Raising a 2-RDM bound without knowing the answer: 7 electrons in 6 orbitals of nitrogen dioxide with its O1–N and N–O3 bonds stretched to 1.65 Å

Nitrogen dioxide (NO₂, SMILES O=N[O], with its heavy atoms numbered from the left), with its O1–N and N–O3 bonds stretched from 1.18 to 1.65 Å. It lies in the yz plane. We keep 7 electrons in 6 localized ROHF/6-31G* orbitals of the doublet, and freeze the other 16. Filled in the mean field: 1 = s(N), 2 = p(O3), 3 = px(O3). Half filled: 4 = pz(N). Empty: 5 = px(N), 6 = σ*(N–O3).

H = Σ h_pq E_pq + ½ Σ (pq|rs)(E_pq E_rs − δ_qr E_ps), where E_pq = a_p†a_q + b_p†b_q, and a and b annihilate up and down electrons. Our bounds are for this finite model, defined by these rounded integrals, with h_pq = h_qp, (pq|rs) = (qp|rs) = (rs|pq) and all others zero. Repulsion integrals under 8 were replaced by their mean field. All energies are in millihartree.
h11 = −3722, h22 = −3564, h33 = −3527, h44 = −3093, h55 = −3056, h66 = −3550, h12 = −17, h14 = −52, h16 = 7, h24 = 63, h26 = 18, h35 = 130, h46 = 111
(11|11) = 667, (11|22) = 334, (11|33) = 348, (11|44) = 623, (11|55) = 612, (11|66) = 447, (22|22) = 746, (22|33) = 648, (22|44) = 340, (22|55) = 341, (22|66) = 641, (33|33) = 689, (33|44) = 343, (33|55) = 366, (33|66) = 622, (44|44) = 643, (44|55) = 568, (44|66) = 431, (55|55) = 613, (55|66) = 433, (66|66) = 706
(12|12) = 9, (13|13) = 15, (14|14) = 115, (15|15) = 106, (16|16) = 51, (23|23) = 34, (24|24) = 40, (26|26) = 34, (35|35) = 78, (36|36) = 31, (45|45) = 29, (46|46) = 37, (56|56) = 18
(11|14) = −11, (11|16) = 72, (11|24) = 67, (11|26) = 15, (11|35) = 91, (11|46) = 57, (22|14) = 29, (22|16) = −36, (22|24) = −94, (22|26) = −19, (22|35) = −119, (22|46) = −55, (33|14) = 26, (33|16) = −29, (33|24) = −71, (33|26) = −15, (33|35) = −125, (33|46) = −51, (44|14) = −47, (44|16) = 59, (44|24) = 65, (44|26) = 15, (44|35) = 75, (44|46) = 52, (55|14) = −17, (55|16) = 61, (55|24) = 50, (55|26) = 11, (55|35) = 82, (55|46) = 43, (66|14) = 28, (66|16) = −10, (66|24) = −48, (66|26) = −12, (66|35) = −76, (66|46) = −39
(12|14) = 27, (12|46) = 8, (13|15) = 36, (13|56) = 12, (14|16) = 13, (14|24) = −11, (14|35) = −14, (14|46) = 12, (15|45) = −12, (15|56) = 26, (16|24) = 25, (16|35) = 36, (16|46) = 22, (23|25) = −11, (24|35) = 46, (24|46) = 27, (26|35) = 10, (35|46) = 34

We want a good lower bound on the energy E of the lowest doublet, and will compare with a trial state only at the end. The variational 2-RDM (two-electron reduced density matrix) lower bound, or bootstrap, is a semidefinite program. Its unknowns are the one- and two-body moments (expectation values), and it minimizes ⟨H⟩ under conditions that the true state meets. The moments that it finds, the minimizer, need not be those of any state. They can be taken real, and averaged over spin rotations and the changes of orbitals' signs that leave H unchanged. For an open shell, averaging over rotations makes the program smaller but the bound weaker. We start with the sum rules ⟨N⟩ = 7, ⟨E_pq N⟩ = 7⟨E_pq⟩ and ⟨S²⟩ = ¾, and with ⟨O†O⟩ ≥ 0 for every O that removes two electrons (the P condition), adds two (Q) or moves one (G). At each step we try further conditions, going on to larger ones, up to a limit, if none gains much. We shortlist them by their results, and from that list keep the cheapest that gains at least nine tenths as much as the best.

For orbital 1, say, α1 = a1†a1, β1 = b1†b1, α1′ = 1 − α1, n1 = E11, m1 = 2 − n1, S1 is its spin, and s1 projects on single occupation. Numbers are computed in floating point unless they are called proved. Proved bounds are rounded outwards. Unproved energies and gains can be off by 1 in their last digit, as we round them so that they add up. Working uses the printed numbers, an expectation value given without working uses the unrounded moments, and a 0 may be a small number rounded.

Step 1. P, Q and G give −15057.300. We show a few of the moments, rounded, in units of 10⁻⁴.
moment | meaning | minimizer
n5 | electrons in px(N) | 3068
n6 | electrons in σ*(N–O3) | 2853
m3 | holes in px(O3) | 2568
m3n5 | holes in px(O3) times electrons in px(N) | 3345
n5n6 | electrons in px(N) times electrons in σ*(N–O3) | 1874
m3n6 | holes in px(O3) times electrons in σ*(N–O3) | 1689
S3·S5 | spin correlation of px(O3) and px(N) | −1317
S2·S4 | spin correlation of p(O3) and pz(N) | −570
S4·S6 | spin correlation of pz(N) and σ*(N–O3) | −511
E64 | an electron from pz(N) to σ*(N–O3) | −3318
E53E64 | electrons from px(O3) to px(N) and from pz(N) to σ*(N–O3) | −3282
E53E24 | electrons from px(O3) to px(N) and from pz(N) to p(O3) | 2606

Erdahl's T1 condition is ⟨O†O + OO†⟩ ≥ 0 for any sum O of products of three annihilators. The three-body terms cancel. T2 is like T1, but for products of a creator followed by two annihilators. The negative eigenvalues of the whole T1 matrix, over spin orbitals, add up to −4390 in those units, with most weight on products of the orbitals 246 (10%), 355 (9%), 345 (7%) and 146 (7%). Those of T2 add up to −15634, led by 1†15 (4%), 1†14 (3%), 1†16 (3%) and 4†36 (3%).

To find the numbered tests, we scan thousands of simple inequalities at the minimizer, and pick a few that it breaks, favouring short ones with a large estimated gain.

(1) W = S1·S6 − S1·S5 vanishes unless s(N) has an unpaired electron. If only orbital 6 has one too, W ≥ −¾, and if only 5 has, W ≥ −¼. If both have, W is 0 in the quartet and ±½√3 in the doublets. So, rounding down, W ≥ −⅞ s1.
⟨⅞ s1 + S1·S6 − S1·S5⟩ = ⅞(95) + (−139) − 44 ≈ −100, which is impossible.

(2) The spin of s(N) can't pair fully with px(O3) and σ*(N–O3) at once. They have spin j ≤ 1, and its product with a spin ½ is at least −(j + 1)/2. So S1·(S3 + S6) ≥ −s1.
⟨s1 + S1·S3 + S1·S6⟩ = 95 + (−42) + (−139) = −86, which is impossible.

T2′ extends T2 by letting each of its two squares add its own single annihilators, on any of the same orbitals, to O. Braces limit O to some orbitals. Three sets in braces give the orbitals for each of O's three factors. Doublet or quartet limits O to that spin. We can ask that a few orbitals have a positive reduced density matrix, with only the electron numbers and spins that the other orbitals can complete. Its higher moments are new unknowns, shared with any other condition on those orbitals.
A condition's cost is its number of Lagrange multipliers: one for an equation or inequality, and r(r + 1)/2 for each spin block with r rows, which makes 2034 for P, Q and G. Its least eigenvalue is that of its matrix at the current minimizer, in the moments' units, with a row for each distinct product of operators. Its gain is the rise in the bound when we add it and solve again. A density matrix has a row for each allowed state. Higher moments are chosen to make the least eigenvalue as large as possible, even where kept conditions share them.
To search for good orbitals for a type of condition, we estimate the gains of many choices, solve with up to three of the most promising, and list the best. Other candidates may just take the orbitals of a numbered test. In all we solve with 14 conditions, and list 8.
condition | cost | least eigenvalue | gain
(2) alone | 1 | – | 0.439
(1) alone | 1 | – | 1.031
doublet T1 on {5}{3,5}{4,5,6} | 28 | −150 | 0.327
T2 on {1,6} | 39 | −47 | 0.604
(2) for every choice of orbitals | 60 | – | 0.497
T2′ on {1,6} | 81 | −47 | 0.604
density matrix of {1,5,6} | 104 | −4.8 | 1.866
T2′ on {1,6}†{1}{4,6} | 115 | −71 | 1.263
We keep the density matrix of {1,5,6}, and the bound rises to −15055.434.

Step 2. From here on we mostly pick moments that have changed a lot, or that a test below depends on.
moment | meaning | last minimizer | minimizer
n5 | electrons in px(N) | 3068 | 2921
m1m2 | holes in s(N) times holes in p(O3) | 206 | 132
S1·S4 | spin correlation of s(N) and pz(N) | 19 | 38
S1·S6 | spin correlation of s(N) and σ*(N–O3) | −139 | −66
E53 | an electron from px(O3) to px(N) | 2398 | 2444

The negative eigenvalues of T1 add up to −4220, led by 356 (9%), 355 (8%), 246 (8%) and 345 (8%). Those of T2 add up to −15470, led by 4†36 (4%), 3†35 (3%), 1†15 (3%) and 6†45 (3%).

(3) This tests the amplitude for moving an electron from pz(N) to σ*(N–O3) with the T2 operators u = a4†a3a5, v = a6†a3a5 and w = b4†a3b5, writing (u,v) for ⟨u†v + vu†⟩.
(u,u) = ⟨α3α4′α5 + α3′α4α5′⟩ = ⟨α5 + α3′α4 − α3′α5 − α4α5⟩ = 1460 + 494 − 1275 − 594 = 85
(v,v) = ⟨α3α5α6′ + α3′α5′α6⟩ = ⟨α5 − α3′α5 + α3′α6 − α5α6⟩ = 1460 − 1275 + 367 − 419 = 133
(w,w) = ⟨α3β4′β5 + α3′β4β5′⟩ = ⟨β5 + α3′β4 − α3′β5 − β4β5⟩ = 1460 + 232 − 371 − 594 = 727
(u,v) = ⟨a6†a4α3′ − a6†a4α5⟩ = −212 − (−334) = 122
(u,w) = ⟨a4†b5†b4a5⟩ = −274
(v,w) = ⟨a6†b5†b4a5⟩ = 123
For O = 3u − 2v + w, (O,O) = 9(85) + 4(133) + 727 − 12(122) + 6(−274) − 4(123) = −1576, which is impossible.

(4) X = α4 + α6 − α1′ − α2′ takes integer values, so X(X − 1) ≥ 0.
⟨½X(X − 1)⟩ = ⟨α1′ + α2′ + α1′α2′ − α1′α4 − α1′α6 − α2′α4 − α2′α6 + α4α6⟩ = 209 + 767 + 22 − 126 − 155 − 667 − 277 + 161 = −66, which is impossible.

(5) The spin of pz(N) can couple to s(N) only while that holds one electron, and S1·S4 is −¾ in a singlet and ¼ in a triplet. So S1·S4 ≤ ¼ s1.
⟨¼ s1 − S1·S4⟩ = ¼(107) − 38 = −11.25, which is impossible.

We solve with 20 conditions, and list 10.
condition | cost | least eigenvalue | gain
(4) alone | 1 | – | 0.155
(5) alone | 1 | – | 0.024
(3) with any coefficients | 6 | −116 | 0.133
T2 on {4,6}†{3}{5} | 13 | −179 | 0.249
density matrix of {1,4} | 15 | −17 | 0.236
T1 on {3,5,6} | 37 | −86 | 0.332
T2 on {1,4} | 39 | −29 | 0.103
T2′ on {1,4} | 81 | −30 | 0.106
T2′ on {1,4,6}†{1}{4,6} | 192 | −54 | 0.761
T1 on {1,3}{3,5}{4,5,6} | 218 | −158 | 1.800
We keep T1 on {1,3}{3,5}{4,5,6}, and the bound rises to −15053.634.

Step 3.
moment | meaning | last minimizer | minimizer
m1 | holes in s(N) | 418 | 388
S3·S4 | spin correlation of px(O3) and pz(N) | −394 | −246
S4·S5 | spin correlation of pz(N) and px(N) | 412 | 262
E42 | an electron from p(O3) to pz(N) | 1599 | 1687
E61n6 | an electron from s(N) to σ*(N–O3), times electrons in σ*(N–O3) | −24 | −57

The negative eigenvalues of T1 add up to −3570, led by 246 (10%), 236 (9%), 245 (9%) and 445 (7%). Those of T2 add up to −12269, led by 1†15 (3%), 6†45 (3%), 4†36 (3%) and 5†46 (3%).

(6) This tests the amplitude for moving an electron from pz(N) to σ*(N–O3) with the T2 operators u = b1†a1a6, v = b6†a1a6, w = b6†a1a4 and x = b1†a4a6.
(u,u) = ⟨α1β1′α6 + α1′β1α6′⟩ = ⟨α1′ − α1′β1′ − α1′α6 + β1′α6⟩ = 11
(v,v) = ⟨α1α6β6′ + α1′α6′β6⟩ = ⟨α6 − α1′α6 + α1′β6 − α6β6⟩ = 1139
(w,w) = ⟨α1α4β6′ + α1′α4′β6⟩ = ⟨α4 − α1′α4 + α1′β6 − α4β6⟩ = 4009
(x,x) = ⟨β1′α4α6 + β1α4′α6′⟩ = ⟨1 − β1′ − α4 − α6 + β1′α4 + β1′α6 + α4α6⟩ = 4318
(u,v) = ⟨b6†b1α1′ − b6†b1α6⟩ = 27
(u,w) = ⟨−a6†b6†b1a4⟩ = 129
(u,x) = ⟨−a4†a1 + a4†a1β1′ + a4†a1α6⟩ = −251
(v,w) = ⟨a6†a4 − a6†a4α1′ − a6†a4β6⟩ = −1666
(v,x) = ⟨−a4†b6†b1a1⟩ = 321
(w,x) = ⟨a6†b6†b1a1⟩ = −386
For O = 20u − 4v − 2w + x, (O,O) = 400(11) + 16(1139) + 4(4009) + 4318 − 160(27) − 80(129) + 40(−251) + 16(−1666) − 8(321) − 4(−386) = −9382, which is impossible.

We solve with 15 conditions, and list 8.
condition | cost | least eigenvalue | gain
T2 on {1,4} | 39 | −22 | 0.049
T2′ on {1,4} | 81 | −22 | 0.052
density matrix of {1,4,6} | 104 | −6.5 | 1.400
doublet T1 on {1}{3,5}{1,2,4,6} | 105 | −53 | 0.313
T2′ on {1,4,6}†{1}{4,6} | 192 | −34 | 0.395
density matrices of {1,2,4}, {1,4,5} and {1,4,6} | 312 | −6.5 | 1.508
T2 on {1,4,6} | 423 | −57 | 0.661
T1 on {3,5}{1,4,5,6}{1,4,5,6} | 451 | −231 | 0.889
We keep the density matrix of {1,4,6}, and the bound rises to −15052.234.

Step 4.
moment | meaning | last minimizer | minimizer
n5 | electrons in px(N) | 2721 | 2606
s4 | pz(N) singly occupied | 7767 | 7990
S3·S4 | spin correlation of px(O3) and pz(N) | −246 | −225
S4·S6 | spin correlation of pz(N) and σ*(N–O3) | −373 | −451
E53E24 | electrons from px(O3) to px(N) and from pz(N) to p(O3) | 2644 | 2525

The negative eigenvalues of T1 add up to −3616, led by 236 (9%), 245 (8%), 246 (8%) and 445 (7%). Those of T2 add up to −12179, led by 6†45 (4%), 4†36 (3%), 3†44 (3%) and 4†35 (3%).

(7) Let T = S3 + S5, the spin of px(O3) and px(N), and R = S − T. They must couple to spin ½, so T·S = ½(S² + T² − R²) is 0 if T² = 0, and otherwise has these ranges: T² = ¾, −¼ to ¾; T² = 2, −½ to 1. So T² − T·S ≥ 0.
⟨T·R⟩ = ⟨S1·S3 + S2·S3 + S3·S4 + S3·S6 + S1·S5 + S2·S5 + S4·S5 + S5·S6⟩ = −41 + 15 + (−225) + 128 + 14 + 16 + 254 + (−24) = 137
With T·S = T² + T·R, ⟨T² − T·S⟩ = ⟨−T·R⟩ = −137, which is impossible.

(8) This tests the amplitude for moving an electron from pz(N) to σ*(N–O3) with the T2 operators u = a4†a3a5, v = a6†a3a5, w = b4†a3b5 and x = b5†b4a5.
(u,u) = ⟨α3α4′α5 + α3′α4α5′⟩ = ⟨α5 + α3′α4 − α3′α5 − α4α5⟩ = 103
(v,v) = ⟨α3α5α6′ + α3′α5′α6⟩ = ⟨α5 − α3′α5 + α3′α6 − α5α6⟩ = 51
(w,w) = ⟨α3β4′β5 + α3′β4β5′⟩ = ⟨β5 + α3′β4 − α3′β5 − β4β5⟩ = 797
(x,x) = ⟨β4α5β5′ + β4′α5′β5⟩ = ⟨β5 + β4α5 − β4β5 − α5β5⟩ = 777
(u,v) = ⟨a6†a4α3′ − a6†a4α5⟩ = 109
(u,w) = ⟨a4†b5†b4a5⟩ = −169
(u,x) = ⟨a3†b5†b4a4⟩ = 179
(v,w) = ⟨a6†b5†b4a5⟩ = 89
(v,x) = ⟨a6†b4†b5a3⟩ = −74
(w,x) = 0
For O = 3u − 3v + w − x, (O,O) = 9(103) + 9(51) + 797 + 777 − 18(109) + 6(−169) − 6(179) − 6(89) + 6(−74) − 2(0) = −2068, which is impossible.

We solve with 19 conditions, and list 10.
condition | cost | least eigenvalue | gain
(8) alone | 1 | – | 0.126
(7) alone | 1 | – | 0.081
(7) for every choice of orbitals | 15 | – | 0.081
T2 on {1,2} | 39 | 44 | 0.000
T1 on {1,2,4,6} | 220 | −108 | 0.500
density matrices of all pairs | 225 | 3.8 | 0.000
doublet T1 on {1,2}{3,5}{1,4,6} | 253 | −112 | 0.780
density matrices of {1,2,4}, {1,4,5} and {1,4,6} | 312 | −2.0 | 0.108
T2′ on {2,4,6} | 606 | −49 | 0.122
T1 on {1,3,5}{1,4,5,6}{3,4,5,6} | 796 | −247 | 1.429
The last addition has cut the gain of the density matrices of {1,2,4}, {1,4,5} and {1,4,6} from 1.508 to 0.108. We keep T1 on {1,3,5}{1,4,5,6}{3,4,5,6}, and the bound rises to −15050.805.

Step 5.
moment | meaning | last minimizer | minimizer
m3 | holes in px(O3) | 2464 | 2306
S1·S3 | spin correlation of s(N) and px(O3) | −41 | −55
S3·S4 | spin correlation of px(O3) and pz(N) | −225 | −159
S5·S6 | spin correlation of px(N) and σ*(N–O3) | −24 | −70
E64 | an electron from pz(N) to σ*(N–O3) | −3345 | −3309

The negative eigenvalues of T1 add up to −2204, led by 245 (11%), 236 (8%), 146 (6%) and 256 (6%). Those of T2 add up to −8393, led by 3†35 (3%), 1†15 (3%), 1†14 (3%) and 6†45 (3%).

(9) This tests the amplitude for moving an electron from pz(N) to σ*(N–O3) with the T2 operators u = b3†a3a5, v = b1†a1a5, w = b4†a3a6 and x = b4†a3a4.
(u,u) = ⟨α3β3′α5 + α3′β3α5′⟩ = ⟨α3′ − α3′β3′ − α3′α5 + β3′α5⟩ = 5
(v,v) = ⟨α1β1′α5 + α1′β1α5′⟩ = ⟨α1′ − α1′β1′ − α1′α5 + β1′α5⟩ = 82
(w,w) = ⟨α3β4′α6 + α3′β4α6′⟩ = ⟨α6 + α3′β4 − α3′α6 − β4α6⟩ = 863
(x,x) = ⟨α3α4β4′ + α3′α4′β4⟩ = ⟨α4 − α3′α4 + α3′β4 − α4β4⟩ = 3855
(u,v) = ⟨−a1†b3†b1a3⟩ = −37
(u,w) = ⟨−a5†b4†b3a6⟩ = 7
(u,x) = ⟨−a5†b4†b3a4⟩ = 153
(v,w) = 0
(v,x) = 0
(w,x) = ⟨a6†a4 − a6†a4α3′ − a6†a4β4⟩ = −1240
For O = 15u + 6v − 2w − x, (O,O) = 225(5) + 36(82) + 4(863) + 3855 + 180(−37) − 60(7) − 30(153) − 24(0) − 12(0) + 4(−1240) = −5246, which is impossible.

A triangle inequality says that the probabilities of an occupation pattern on three spin orbitals and of its opposite have a nonnegative sum.
We solve with 17 conditions, and list 10.
condition | cost | least eigenvalue | gain
(9) with any coefficients | 10 | −21 | 0.021
T2 on {1,2} | 39 | 54 | 0.000
density matrices of all pairs | 225 | 1.2 | 0.000
doublet T1 on {1,2}{3,5}{1,4,6} | 253 | −85 | 0.406
density matrices of {1,3,5}, {2,4,6}, {3,4,5} and {3,5,6} | 416 | −4.4 | 1.008
all triangle inequalities | 440 | 4.9 | 0.000
T1 on {3,5}{1,2,6}{1,2,4,6} | 543 | −117 | 1.228
T2 on {1,3,4}†{1,3}{4,5,6} | 837 | −21 | 0.022
T2′ on {3,5}†{1,2,4,6}{1,2,4,6} | 1068 | −122 | 0.407
doublet T1 on {3,4,6}{3,5,6}{1,2,4,5,6} | 1176 | −153 | 1.318
We keep T1 on {3,5}{1,2,6}{1,2,4,6}, and the bound rises to −15049.577.

Step 6.
moment | meaning | last minimizer | minimizer
S2·S4 | spin correlation of p(O3) and pz(N) | −605 | −500
S2·S5 | spin correlation of p(O3) and px(N) | 48 | −19
S3·S5 | spin correlation of px(O3) and px(N) | −1242 | −1301
E53 | an electron from px(O3) to px(N) | 2352 | 2371
E23E54 | electrons from px(O3) to p(O3) and from pz(N) to px(N) | −1193 | −1088

The negative eigenvalues of T1 add up to −1136, led by 355 (9%), 266 (9%), 155 (8%) and 146 (7%). Those of T2 add up to −6360, led by 1†15 (4%), 1†14 (4%), 3†35 (3%) and 1†13 (3%).

(10) This tests the amplitude for moving an electron from px(O3) to px(N) with the T2 operators u = b3†a1a5, v = b1†a3a5, w = b3†a1a3 and x = b2†a1a4.
(u,u) = ⟨α1β3′α5 + α1′β3α5′⟩ = ⟨α1′ − α1′β3′ − α1′α5 + β3′α5⟩ = 281
(v,v) = ⟨β1′α3α5 + β1α3′α5′⟩ = ⟨α3′ − β1′α3′ + β1′α5 − α3′α5⟩ = 95
(w,w) = ⟨α1α3β3′ + α1′α3′β3⟩ = ⟨β3′ + α1′α3′ − α1′β3′ − α3′β3′⟩ = 852
(x,x) = ⟨α1β2′α4 + α1′β2α4′⟩ = ⟨α1′ − α1′β2′ − α1′α4 + β2′α4⟩ = 330
(u,v) = ⟨−a3†b3†b1a1⟩ = −103
(u,w) = ⟨−a5†a3α1′ + a5†a3β3′⟩ = −469
(u,x) = ⟨−a5†b2†b3a4⟩ = −64
(v,w) = ⟨a5†b3†b1a1⟩ = 86
(v,x) = 0
(w,x) = ⟨−a4†b3†b2a3⟩ = −19
For O = 4u + 2v + 2w + x, (O,O) = 16(281) + 4(95) + 4(852) + 330 + 16(−103) + 16(−469) + 8(−64) + 8(86) + 4(0) + 4(−19) = −438, which is impossible.

We solve with 21 conditions, and list 11.
condition | cost | least eigenvalue | gain
(10) alone | 1 | – | 0.036
density matrices of all pairs | 225 | 4.2 | 0.000
density matrices of {1,2,3}, {1,3,5} and {2,4,6} | 312 | −5.6 | 0.411
T2 on {2,4,6} | 423 | −16 | 0.019
T1 on {1,2,3,4,6} | 875 | −91 | 0.464
doublet T1 on {3,4,6}{3,5,6}{1,2,4,5,6} | 1176 | −87 | 0.569
doublet T1 on {3,4,5,6}{3,4,5,6}{1,2,4,5,6} | 1378 | −87 | 0.703
T2′ on {1,3,6}†{3,5,6}{4,5,6} | 1549 | −31 | 0.386
T2 on {1,2,4,6} | 2380 | −98 | 1.104
all of T1 | 2695 | −127 | 1.649
quartet T2 on {1,2,3,4,5}†{1,3,4,5,6}{2,3,4,5,6} | 2850 | −64 | 1.134
We keep all of T1, and the bound rises to −15047.928.

Step 7.
moment | meaning | last minimizer | minimizer
S1·S2 | spin correlation of s(N) and p(O3) | −27 | 0
S4·S5 | spin correlation of pz(N) and px(N) | 213 | 177
S5·S6 | spin correlation of px(N) and σ*(N–O3) | −64 | −91
E62 | an electron from p(O3) to σ*(N–O3) | −349 | −348
E64 | an electron from pz(N) to σ*(N–O3) | −3315 | −3342

The negative eigenvalues of T2 add up to −2917, led by 1†15 (8%), 1†14 (7%), 3†15 (6%) and 1†13 (5%).

We solve with 9 conditions, and list 5.
condition | cost | least eigenvalue | gain
density matrices of all pairs | 225 | 1.6 | 0.000
all triangle inequalities | 440 | 16 | 0.000
T2 on {1,2,4,6} | 2380 | −57 | 0.769
quartet T2 on {1,2,3,4,5}†{1,3,4,5,6}{2,3,4,5,6} | 2850 | −42 | 0.997
T2′ on {1,2,4,6} | 2928 | −84 | 0.839
We keep quartet T2 on {1,2,3,4,5}†{1,3,4,5,6}{2,3,4,5,6}, and the bound rises to −15046.931.

We stop here, as the conditions' gains have become small next to their total so far.

How much is still missing? The bound has risen by 10.369, while the sum of T2's negative eigenvalues, in units of 10⁻³, has gone from −1563 to −171. But that sum can't see what T2 itself misses, so a small one doesn't mean a small gap. To know, we need an upper bound.
A configuration lists the number of electrons in each orbital. The upper bound comes from a trial state, here the lowest doublet eigenvector, at −15031.559. Its main configurations, with their weights rounded down, are 222100 60.5%, 212101 9.0%, 222001 8.0%, 221011 7.2%, 221110 4.8%, 212200 3.9%. So the gap was 25.741 and is now 15.372, with 40% of it closed.

These seven additions cost 7310. Leaving out each addition in turn would lose 0.635, 0.000, 0.908, 0.000, 0.000, 1.512 and 0.997. So T1 on {1,3,5}{1,4,5,6}{3,4,5,6}, for one, could now be dropped. For comparison, P, Q and G would leave 19.713 with all of T1 at a cost of 2695, or 7.826 with all of T2′ at a cost of 30201.

For the member of the multiplet with Sz = S, which S₊ annihilates, instead of the average over rotations, P, Q and G alone would cost 5772 and leave an energy gap of 18.851.

For the conditions that we kept, the Lagrange multipliers write H as a constant plus terms with nonnegative expectation values (a sum-of-squares certificate, too long to print). Rounding them and the trial state, checking in exact arithmetic and rounding the result outwards proves −15046.931 ≤ E ≤ −15031.558.
Evaluating the certificate in the trial state shows where the remaining gap is, rounded so as to add up: 0.166 in P, 1.383 in Q, 8.721 in G, 0.361 in the density matrix of {1,5,6}, 0.705 in the density matrix of {1,4,6}, 0.113 in T1 on {3,5}{1,2,6}{1,2,4,6}, 2.353 in all of T1 and 1.570 in quartet T2 on {1,2,3,4,5}†{1,3,4,5,6}{2,3,4,5,6}. The other conditions have under 0.001 each.